Vibrational levels v = 0 to 6 of ²⁰⁸Pb³⁵Cl

The ²Π state of ²⁰⁸Pb³⁵Cl, not rotating and with electron spin ignored, is modelled in cm⁻¹ on the whole line by

H = −0.9517 d²/dx² + V, V = 26560y² − 700y³ + 2000y⁴ − 500y⁵, y = 1 − e⁻ˣ < 1.

Here x = 1.3(r − 2.469) for a bond length r in Å, and the reduced mass 29.936 u gives the kinetic coefficient K = 0.9517. V was fitted to CCSD(T)/def2-TZVPP energies from 2.27 to 2.81 Å (rms error 0.8 cm⁻¹ about its unrounded minimum) and made to keep a single well outside that range; the rounded numbers define H.

Enclose the eigenvalues E₀ < … < E₆. Could a single Morse curve have these 7 levels? All claims are about this model, not about experiment.

Bounds, including derived ones and any figure marked "at least", are rounded outwards (lower ones down, upper ones up). Unless stated otherwise, widths and differences come from the printed numbers.

A lower bound on E₆ from a trial function needs one on E₇ first. The Morse curve M = 26600(y − 0.0004)² − 2 lies under V, since V − M ≈ 1.996 + 21.28y − 40y² − 700y³ + 2000y⁴ − 500y⁵ is never negative for y ≤ 1 (Sturm's theorem). Its levels, 318.0879(v + ½) − 0.9517(v + ½)² − 2, are lower bounds by the min–max principle: E₀ ≥ 156.8, E₁ ≥ 472.9, E₂ ≥ 787.2, E₃ ≥ 1099.6, E₄ ≥ 1410.1, E₅ ≥ 1718.6, E₆ ≥ 2025.3 and E₇ ≥ 2330.1.

As trial functions take φ_v = exp(−(166.9 − v)x − 167.5e⁻ˣ) L_v^(333.8 − 2v)(335e⁻ˣ), with L a Laguerre polynomial. They are the eigenfunctions of a Morse curve close to 26701(y − 0.000597)², and their mean energies ε and variances σ² are rational. Kato's inequalities, ε − σ²/(β − ε) ≤ E_v ≤ ε + σ²/(ε − α) for E_(v−1) ≤ α < ε < β ≤ E_(v+1), pass each level's best bound so far to its neighbour. Going down, the first step is 2029.45874 − 15.094/(2330.1 − 2029.45874) for E₆. Going up from E₀ ≤ 158.8032, the first step is 475.00655 + 4.5770/316.20335 for E₁.

v | ε | σ² | lower | upper
0 | 158.80315 | 2.178 | 158.7962 | 158.8032
1 | 475.00655 | 4.5770 | 474.9919 | 475.0211
2 | 789.44210 | 4.8384 | 789.4266 | 789.4575
3 | 1102.10742 | 4.4234 | 1102.0931 | 1102.1216
4 | 1413.00017 | 4.8894 | 1412.9843 | 1413.0160
5 | 1722.11804 | 7.8762 | 1722.0924 | 1722.1436
6 | 2029.45874 | 15.094 | 2029.4085 | 2029.5079

Lehmann's method uses all functions at once: if (H − λ)(H − 2330.1) is negative on a j-dimensional space, at least j levels lie between λ and 2330.1, and as at most 7 lie below that, E_(7−j) > λ. Take exp(−(160.9 + k)x − 167.5e⁻ˣ) for k = 0, …, N − 1, which span φ₀ to φ₆ at N = 7. With Ritz values from above, the widths for some of the levels, in parts per million of the fundamental (316.2 cm⁻¹), are as follows. The first row is the table above, and the others are taken before rounding. Only the first row's time includes optimizing the exponents.

functions | E₀ | E₁ | E₃ | E₄ | E₅ | E₆ | time
one each | 22 | 92 | 90 | 100 | 160 | 310 | 700 ms
N = 7 | <0.001 | 0.0049 | 2.5 | 11 | 30 | 130 | 10 ms
N = 11 | <0.001 | <0.001 | <0.001 | <0.001 | 0.0014 | 0.11 | 10 ms
N = 15 | <0.001 | <0.001 | <0.001 | <0.001 | <0.001 | <0.001 | 20 ms

For v = 2 and 3, ε is provably below E_v (by up to 0.0011), so the mean alone would have been a false upper bound. The best of these enclosures for ²⁰⁸Pb³⁵Cl, rounded outwards, are:

v | E_v | E_v − 2E_(v−1) + E_(v−2)
0 | [158.79688, 158.79689] | –
1 | [475.00501, 475.00502] | –
2 | [789.44308, 789.44309] | [−1.77008, −1.77004]
3 | [1102.10852, 1102.10853] | [−1.77265, −1.77261]
4 | [1412.99882, 1412.99883] | [−1.77516, −1.77512]
5 | [1722.11150, 1722.11151] | [−1.77764, −1.77760]
6 | [2029.44412, 2029.44413] | [−1.78008, −1.78004]

A Morse spectrum has equal second differences, so these levels are not one. Extrapolating it from the lowest three gives 15E₂ − 24E₁ + 10E₀ for v = 6. That lies in [2029.49452, 2029.49501], and is too high by at least 0.050 cm⁻¹.

Gaps and ratios use the printed bounds unless stated. Intermediate decimals and uncertified values are each rounded from full precision.